Bose–Bose mixture on the chain of linked squares at filling 1/2 + 1/2

Each site of the infinite chain of linked squares (rings ABAB, each joined to the next by a link between A sites) holds any number of bosons a and b, with n = n_a + n_b. An A site (1/2 of all) has 2 ring bonds and 1 link bond, and a B site has 2 ring bonds.
H = −Σ_ring K_ij − ¼ Σ_link K_ij + Σ u_i, with K_ij = a_i†a_j + b_i†b_j + h.c. and u = 5n_a(n_a − 1) + 5n_b(n_b − 1) + 20n_a n_b.
Bound e, the lowest energy per site at mean density ⟨n_a⟩ = 1/2 and ⟨n_b⟩ = 1/2.

Bounds and percentage ranges are rounded outwards (lower ends down, upper ends up). Gaps and other percentages come from the printed numbers.

Anderson's bound writes H as a sum of overlapping cluster Hamiltonians h, each at least its lowest level. A chemical potential handles the density: replacing u by v = u − 3n shifts e by −3. Each h conserves N = Σ n, so small N can be diagonalized (levels at or near the minimum are rounded down, to certified floors). For the tail of large N, h is bounded by a sum of one-site floors, since ±K_ij ≤ n_i + n_j, and minimizing over the composition gives u ≥ 5n² − 5n.
A ring bond, from A to B, has h = −K₁₂ + (4/9)v₁ + ½v₂. On |0, ab⟩, |b, a⟩, |a, b⟩, |ab, 0⟩ it is [7, −1, −1, 0; −1, −17/6, 0, −1; −1, 0, −17/6, −1; 0, −1, −1, 56/9]. For N = 0…2 the lowest levels, with their (N_a, N_b), are 0, −2.4201 (1, 0), −3.56682 (2, 0). For whole n the floor is (20/9)n² − (41/9)n ≥ 2n − 13/3 on A and 2.5n² − 5n ≥ 2n − 4.5 on B, so h ≥ 2N − 53/6, which is at least −2.83334 from N = 3 on.
A link bond has h = −¼K₁₂ + (1/9)(v₁ + v₂). On |a, b⟩, |ab, 0⟩ (symmetrized) it is [−2/3, −1/2; −1/2, 14/9]. For N = 0…2 the lowest levels, with their (N_a, N_b), are 0, −0.5833 (1, 0), −0.85854 (2, 0). For whole n the floor is (5/9)n² − (41/36)n ≥ 0.6n − 113/90 on each end, so h ≥ 0.6N − 113/45, which is at least −0.71112 from N = 3 on.
So e ≥ 3 − 3.56682 + 1/4 × (−0.85854) ≥ −0.7815.

Trial states bound e from above. The best Gutzwiller product of one-site states that was found without phase separation has n = 1. On-site energy 0 and hopping 0 give e ≤ 0.0000. Products of clusters of 2 sites, holding 1/2 of the ring bonds, give −0.1925. A pair gas starts from n = 1 everywhere, each boson in the same superposition, with energy 0. Exciting a bond to the normalized first-order correction to its two sites costs Δ = 12, with matrix element τ = 0.6√10 and 0.4743 on ring and link bonds. Let ψ be the square root of a distribution that excites disjoint bonds with weight y² each, y = 0.15 and 0.036. As ψ ≥ 0 and no off-diagonal element of H is positive, other hops can be dropped, and a bond that is excited with probability w adds at most w(Δ − 2τ/y). The monomer–dimer recursion gives w ≥ 0.02106 and 0.001187. With 1 and 1/4 bonds per site that adds at most −0.2843, so e ≤ −0.2843. Matrix-product states of bond dimension 2, 4, 8 and 12 give −0.1516, −0.3087, −0.4099 and −0.4288. Separating the species, each at density 1, in a matrix-product state, gives 1/2 × (−0.4341) + 1/2 × (−0.4341), or e ≤ −0.4341.

In the table, a cluster's bonds first have equal weights within a class, each with its share of its ends. Then each u, n_a, n_b and bond gets its own weight. The chemical potential is optimized for every entry. Sectors up to the listed N (lower for a row's smaller clusters) are certified one by one, on symmetric states, which hold the lowest level by Perron–Frobenius. A star is all the bonds at one site. A double star is a bond and every bond that touches it. 'With all neighbours' adds every adjacent site, and all bonds among them. An asterisk means that the tail's floor is reached, so a higher N could do better. Gaps from the reweighted bounds to −0.4341 are relative to T = 0.901, the size of the hopping energy in the phase-separated state.
clusters | sites | N ≤ | states in the largest sector | e ≥ (equal) | e ≥ (reweighted) | gap | seconds
bonds | 2, 2 | 18 | 100 | −0.7815 | −0.7812 | 39% | 2
pairs of adjacent bonds of one class + link bonds | 3, 3, 2 | 6 | 52 | −0.5985 | −0.5618 | 14% | 0.4
stars | 4, 3 | 16 | 13925 | −0.5492 | −0.5049 | 7.9% | 36
4-rings + link bonds | 4, 2 | 8 | 349 | −0.5021 | −0.5014 | 7.5% | 0.7
double stars | 5, 6 | 11 | 17228 | −0.5196 | −0.4544* | 2.3% | 21
bonds with all neighbours | 5, 6 | 11 | 17228 | −0.4923 | −0.4461* | 1.3% | 17

For the bonds with all neighbours, leaving the weights of n, of u or of the bonds unoptimized gives −0.4678, −0.4899 or −0.4792. With all weights free, also making equivalent sites agree on every P(n) up to n = 4 gives −0.4398. Thus −0.4398 ≤ e ≤ −0.4341, and the Gutzwiller bound is too high by 48% to 49% of T.

With the hopping scaled by s, using reweighted 4-rings + link bonds:
s | e ≥ | Gutzwiller e ≤
1/4 | −0.0298 | 0.0000
1/2 | −0.1212 | 0.0000
3/4 | −0.2779 | 0.0000
5/4 | −0.7867 | −0.0731
3/2 | −1.1237 | −0.2551
2 | −1.9079 | −0.7995
As e is concave in s, the true hopping energy at s = 1 is at least (−1.1237 + 0.4341)/0.5 = −1.3792 and at most (−0.4341 + 0.1212)/0.5 = −0.6258.